Glauber dynamics of a soft Widom–Rowlinson mixture on the diamond chain

Every site of the diamond chain (each hub site has 4 slanted bonds; each side site has 2 slanted bonds and 1 vertical bond) has a particle A or B, or none (0). A configuration's weight has a factor 1/4 per slanted bond that joins A to B, 0 per vertical bond that joins A to B, 1/8 per particle on hub sites and 3 per particle on side sites. At rate 1 each site is redrawn given the rest. Bound the generator's least nonzero decay rate Δ, for all large periodic systems whose length is a multiple of 6 cells.

All bounds and ranges are rounded outwards (lower limits down, upper ones up). The percentage width comes from the printed bounds.

Dobrushin's bound. A one-site difference between two coupled copies heals at rate 1. It spreads to a neighbour no faster than its influence, the total variation by which it changes that neighbour's law. So Δ ≥ 1 − Σ influence. Throughout, outside neighbours are treated as independent, even if shared or adjacent, which only adds cases. A site's law, as one neighbour (the partner) changes, with one row for each value of its odds, up to symmetry:
other neighbours | odds A:0:B without the partner | odds if the partner is A, 0, B | influence (decimals rounded up)
hub site, slanted bond (largest only):
slanted A0B | 1:32:1 | 4:128:1, 1:32:1, 1:128:4 | 3/133
slanted 000 | 1:8:1 | 4:32:1, 1:8:1, 1:32:4 | 3/37
slanted A00 | 4:32:1 | 16:128:1, 4:32:1, 1:32:1 | 399/4930
slanted AA0 | 16:128:1 | 64:512:1, 16:128:1, 4:128:1 | 0.0809
slanted AAA | 64:512:1 | 256:2048:1, 64:512:1, 16:512:1 | 0.0809
side site, slanted bond:
slanted 0, vertical 0 | 3:1:3 | 12:4:3, 3:1:3, 3:4:12 | 9/19
slanted A, vertical A | 3:1:0 | 3:1:0, 3:1:0, 3:4:0 | 9/28
slanted A, vertical B | 0:4:3 | 0:16:3, 0:4:3, 0:4:3 | 36/133
slanted A, vertical 0 | 12:4:3 | 48:16:3, 12:4:3, 3:4:3 | 279/670
side site, vertical bond:
slanted AB | 3:4:3 | 3:4:0, 3:4:3, 0:4:3 | 3/7
slanted 00 | 3:1:3 | 3:1:0, 3:1:3, 0:1:3 | 3/4
slanted A0 | 12:4:3 | 3:1:0, 12:4:3, 0:4:3 | 3/4
slanted AA | 48:16:3 | 3:1:0, 48:16:3, 0:16:3 | 3/4
Here weighting hub and side sites 2:1 multiplies each term by the neighbour's weight over the site's, and 1 − max(2·9/19, 4·3/37 + 1·3/4) is about −0.074, so it fails.

Pairs. Minus the generator is a sum H of projectors hₓ = 1 − (conditional average over site x), which commute unless adjacent, so H² ≥ H + Σ{h,h′} over bonds. Also {h,h′} ≥ −c(th + h′/t) for any t > 0, with c the two sites' maximal correlation given the rest. The largest distinct values:
bond | their odds without each other | joint weights | c²
slanted | 16:128:1, 3:4:12 | [[192,256,192], [1536,2048,6144], [3,16,48]] | 0.0269
slanted | 4:32:1, 3:4:12 | [[48,64,48], [384,512,1536], [3,16,48]] | 0.0274
slanted | 1:8:1, 12:4:3 | [[48,16,3], [384,128,96], [12,16,12]] | 0.0298
slanted | 1:8:1, 3:1:3 | [[12,4,3], [96,32,96], [3,4,12]] | 27/703
vertical | 48:16:3, 3:4:12 | [[36,48,0], [12,16,48], [0,3,9]] | 0.478
vertical | 48:16:3, 3:16:48 | [[9,48,0], [3,16,48], [0,3,9]] | 0.521
vertical | 12:4:3, 3:4:12 | [[9,12,0], [3,4,12], [0,3,9]] | 0.478
vertical | 3:1:3, 3:1:3 | [[9,3,0], [3,1,3], [0,3,9]] | 9/16
So c ≤ 0.196 on slanted bonds and 3/4 on vertical bonds. Then weighting hub and side sites 3:4 multiplies each term by the neighbour's weight over the site's, and 1 − max((16/3)·0.196, (3/2)·0.196 + 1·3/4) is about −0.045, so it fails.

The coefficient of h may depend on the other sites, which h leaves alone. An exact check shows {h,h′} + ah + a′h′ ≥ 0 with these a, listed by the site's odds without its partner, for partner A, 0, B:
hub site, slanted bond: 64:512:1 → 0.225, 0.001, 1; 16:128:1 → 0.3, 0.089, 0.504; 4:128:1 → 0.904, 0.01, 0.225; 4:32:1 → 0.362, 0.118, 0.436; 1:32:1 → 0.194, 0.015, 0.194; 1:128:4 → 0.225, 0.01, 0.904; 1:8:1 → 0.547, 0.225, 0.547; 1:32:4 → 0.436, 0.118, 0.362; 1:128:16 → 0.504, 0.089, 0.3; 1:512:64 → 1, 0.001, 0.225
side site, slanted bond: 3:1:0 → −0.052, 0.073, 0.507; 12:4:3 → 0.106, 0.09, 0.237; 0:4:3 → 0.474, 0.141, −0.037; 3:1:3 → 0.135, 0.077, 0.135; 0:1:3 → 0.507, 0.073, −0.052; 3:4:0 → −0.037, 0.141, 0.474; 3:4:12 → 0.237, 0.09, 0.106
side site, vertical bond: 48:16:3 → 1.005, 0.688, −0.046; 12:4:3 → 0.88, 0.677, 0.253; 3:4:3 → 0.431, 0.428, 0.431; 3:4:12 → 0.253, 0.677, 0.88; 3:16:48 → −0.046, 0.688, 1.005; 3:1:3 → 0.755, 0.747, 0.755
Over its bonds, a site's a add up, for example, to 3·0.118 + 0.547 = 0.901 amid slanted A000 (hub); 0.436 + 2·0.015 + 0.436 = 0.902 amid slanted A00B (hub); 0.09 + 0.135 + 0.677 = 0.902 amid slanted A0, vertical 0 (side); 2·0.073 + 0.755 = 0.901 amid slanted 00, vertical A (side); 2·0.077 + 0.747 = 0.901 amid slanted 00, vertical 0 (side); 2·0.073 + 0.755 = 0.901 amid slanted 00, vertical B (side); 0.135 + 0.09 + 0.677 = 0.902 amid slanted 0B, vertical 0 (side). Leaving out cases in which two neighbours exclude each other, the largest possible sum is 0.902, so Δ ≥ 0.098.

Clusters. A semidefinite program shares the products in H² among the bonds and the connected sets of k sites, so that each set's Σb{h,h′} + Σah is ≥ 0 for every boundary. Then Δ ≥ 1 − Σa, summed over the sets that contain a site, amid neighbours that do not exclude each other.
k | shapes | boundary cases | Δ ≥ (each a constant) | Δ ≥ (each a depends on the neighbours) | unknowns in the latter | seconds
2 | 2 | 91 | fails (≈ −0.044) | 0.100 | 69 | 0.1
3 | 3 | 460 | 0.163 | 0.195 | 237 | 5
Without the positive products of non-neighbours, k = 3 gives 0.195.

Upper bound. Δ ≤ ⟨H²⟩/⟨H⟩ for any test function. Take Σεₓuₓ, with u = 1, 0, −1 on A, 0, B and ε of one sign, of size 3:4 on hub and side sites. With dₓ = hₓuₓ, the ratio is 1 + 2Σ_bonds Re(ε*ε′)⟨dd′⟩/Σ_sites |ε|²⟨d²⟩. Each average lies between its extremes over all boundary conditions of a surrounding patch:
patch | ⟨d²⟩ hub | ⟨d²⟩ side | ⟨dd′⟩ slanted | ⟨dd′⟩ vertical | Δ ≤
6 sites (0.03 s) | 0.0718 to 0.0768 | 0.328 to 0.334 | −0.0116 to −0.0106 | −0.241 to −0.228 | 0.270
10 sites (0.08 s) | 0.0719 to 0.0721 | 0.33134 to 0.33137 | −0.01077 to −0.01073 | −0.23495 to −0.2349 | 0.241
12 sites (0.3 s) | 0.072024 to 0.072033 | 0.331351 to 0.33136 | −0.010753 to −0.010751 | −0.23494 to −0.23491 | 0.241
Per cell, the last is 1 + (−96·0.010751 − 32·0.23491)/(9·0.072033 + 32·0.33136). So 0.195 ≤ Δ ≤ 0.241, a width of 19% of the upper bound.